A particle in a convex heptagon

The vertices are A(0, 0), B(6, 0), C(7, 2), D(8, 5), E(7, 6), F(4, 6) and G(2, 5). Bound the lowest eigenvalue λ of the continuum −∇² with hard walls.

Bounds are rounded outwards (lower ones down, upper ones up), and mean energies are rounded up. Gaps and errors come from the printed bounds.

Each side has a linear function d that vanishes on it, and a point's distance from it is d/|∇d|.

side | function | length | value at (4, 3) | length/distance
AB | d₁ = y | 6 | 3 | 2
BC | d₂ = y + 12 − 2x | √5 | 7 | 5/7
CD | d₃ = y + 19 − 3x | √10 | 10 | 1
DE | d₄ = 13 − x − y | √2 | 6 | 1/3
EF | d₅ = 6 − y | 3 | 3 | 1
FG | d₆ = x + 8 − 2y | √5 | 6 | 5/6
GA | d₇ = 5x − 2y | √29 | 14 | 29/14

The area is S = 35, the perimeter P = 23.434, and the last column adds up to Q = 7.9524. As 8d₂ + d₆ + 3d₇ = 104, the inradius is R ≤ 104/(8√5 + √5 + 3√29) ≤ 2.867. With j = 2.4048255… the first zero of J₀, the classical inequalities for convex regions give:

name | inequality | bound
Hersch | λ ≥ (π/2R)² | 0.3001
Makai | λ ≥ (πP/4S)² | 0.2765
Faber–Krahn | λ ≥ πj²/S | 0.5190
Pólya–Szegő | λ ≤ j²Q/2S | 0.6571
Pólya | λ ≤ (πP/2S)² | 1.107

Next, |∇ψ|² = (1/10)(∂xψ + 3∂yψ)² + (1/10)(3∂xψ − ∂yψ)². The longest chords in these directions are 2×(1, 3) (between F and (2, 0)) and (31/17)×(3, −1) (between C and (26/17, 65/17)). On a chord t×v, the squared derivative along v costs at least π²/t², so λ ≥ π²(1/40 + 289/9610) ≥ 0.5435.

Barta's bound is the infimum of −∇²φ/φ for a positive φ. With φ = d₁^0.8 d₂^0.1 d₃^0.8 d₄^0.3 d₅^0.8 d₆^0.1 d₇^0.9 that ratio is

0.16/d₁² + 0.45/d₂² + 1.6/d₃² + 0.42/d₄² + 0.16/d₅² + 0.45/d₆² + 2.61/d₇² − 0.16/(d₁d₂) − 1.28/(d₁d₃) + 0.48/(d₁d₄) + 1.28/(d₁d₅) + 0.32/(d₁d₆) + 2.88/(d₁d₇) − 1.12/(d₂d₃) − 0.06/(d₂d₄) + 0.16/(d₂d₅) + 0.08/(d₂d₆) + 2.16/(d₂d₇) − 0.96/(d₃d₄) + 1.28/(d₃d₅) + 0.8/(d₃d₆) + 24.48/(d₃d₇) − 0.48/(d₄d₅) − 0.06/(d₄d₆) + 1.62/(d₄d₇) − 0.32/(d₅d₆) − 2.88/(d₅d₇) − 1.62/(d₆d₇).

Exact Bernstein coefficients on 25 triangles show it to be at least 0.408. At (4.2, 3.6), where d = (3.6, 7.2, 10, 5.2, 2.4, 5, 13.8), it is 0.4089. This bound is below Faber–Krahn's.

Crouzeix–Raviart elements prove λ₂ ≥ 1.24, so Temple's bound is mean − variance/(1.24 − mean). The trial states are d₁d₂d₃d₄d₅d₆d₇ times a polynomial. The mean energy and variance below belong to the polynomial that is best for Temple, and Rayleigh's upper bound has its own.

degree | terms | mean | variance | Temple | Rayleigh | gap/Rayleigh | time
0 | 1 | 0.9230 | 0.667 | no bound | 0.9230 | – | 8 ms
1 | 3 | 0.6962 | 0.1993 | 0.3297 | 0.6712 | 51% | 10 ms
2 | 6 | 0.7341 | 0.18777 | 0.3629 | 0.6233 | 42% | 10 ms
4 | 15 | 0.7836 | 0.1606 | 0.4317 | 0.5914 | 27% | 20 ms
6 | 28 | 0.7833 | 0.14955 | 0.4558 | 0.5817 | 22% | 30 ms
8 | 45 | 0.7835 | 0.1404 | 0.4759 | 0.5784 | 18% | 60 ms

Lehmann–Goerisch with 1041 quintic finite-element functions gives 0.5756297 ≤ λ ≤ 0.5756301. Measured from the latter, Temple's error at degree 8 is about 36 times Rayleigh's. At C, with 171.9°, ψ grows as r^1.05, but these polynomials as r².